Relaxation rate of a birth–death process with stimulated and spontaneous emission

A count n = 0, 1, 2, … rises by one at rate b(n) = 2(n + 1) (stimulated and spontaneous emission) and falls by one at rate d(n) = 4n + 12n/(n + 3) (decay + Michaelis–Menten removal). Bound the generator's gap Δ, with no cut-off on n.

Bounds are rounded outwards (lower ones down, upper ones up), and the constant B in Hardy's inequality is rounded up. Percentages come from the printed bounds.

For any observable f, the differences f(n+1) − f(n) decay under a tridiagonal matrix whose row n is −d(n), a(n) = b(n) + d(n+1), −b(n+1). Constants drop out, so its lowest level is Δ. A positive trial vector with successive ratios v(n) gives Chen's Barta-type bound Δ ≥ inf κ(n), κ = a(n) − d(n)/v(n−1) − b(n+1)v(n).
With v = 1, κ = (2n² + 14n + 60)/[(n + 3)(n + 4)], and runs 5, 3.8, 3.2, 20/7, 37/14, 2.5, …. Its infimum is the limit n → ∞, so Δ ≥ 2.
With v = 6/5, κ = (4n³ + 76n² + 294n + 756)/[15(n + 3)(n + 4)], and runs 4.2, 113/30, 56/15, 27/7, 4.05, 257/60, …. Its least value is at n = 2, so Δ ≥ 56/15.

From π(n+1)/π(n) = b(n)/d(n+1), the equilibrium π runs 0.704, 0.201, 0.063, 0.021, 0.0073, 0.0027, …, with median 0. Hardy's inequality gives Δ ≥ 1/(4B), where B is the largest product of a tail's probability and the resistance Σ1/(πb) between it and the median. From the unrounded π, the largest is 0.296 × 0.711 for n ≥ 1. So Δ ≥ 1/(4 × 0.211) ≥ 1.18.

To force κ ≥ x, take p(n) = b(n+1)v(n) from the pivots p(n) = a(n) − x − b(n)d(n)/p(n−1):
n | b | d | a | p at x = 3.9, rounded down | at 4.1, up
0 | 2 | 0 | 9 | 5.1 | 4.9
1 | 4 | 7 | 16.8 | 7.4 | 6.99
2 | 6 | 12.8 | 24 | 9.72 | 8.92
3 | 8 | 18 | 216/7 | 12.1 | 10.7
4 | 10 | 160/7 | 37.5 | – | 12.1
5 | 12 | 27.5 | 44 | – | 12.7
6 | 14 | 32 | 50.4 | – | 11.1
7 | 16 | 36.4 | 624/11 | – | 0.159
8 | 18 | 448/11 | 63 | – | −4551
As p(3) ≥ (6/5)b(4), continue with v = 6/5. Then κ(4 + j) − 3.9 ≥ (8j³ + 131j² + 433j + 256)/[30(j + 7)(j + 8)] ≥ 0, so Δ ≥ 3.9. The pivot −4551 shows that a finite block has a level at or below 4.1, so Δ ≤ 4.1.

The same two tests, with x optimized:
pivots kept | tail v | Δ ≥ | Δ ≤ | width over the best upper bound | seconds
3 | 11/9 | 3.88 | 5.25 | 34% | 0.05
6 | 8/7 | 3.983 | 4.25 | 6.7% | 0.05
9 | 11/10 | 3.9982 | 4.049 | 1.3% | 0.06
12 | 11/10 | 3.99933 | 4.0089 | 0.24% | 0.06
15 | 11/10 | 3.99985 | 4.0015 | 0.041% | 0.05
18 | 11/10 | 3.99997 | 4.00024 | 0.0067% | 0.06
21 | 21/20 | 3.99999 | 4.00004 | 0.0012% | 0.06

So 3.99999 ≤ Δ ≤ 4.00004, a width of 0.0012% of the upper bound. Hardy reaches 29% of that bound, and v = 6/5 reaches 93%. The test function n has ⟨b⟩/Var n ≈ 2.89/0.703, about 1.03 times that bound (uncertified).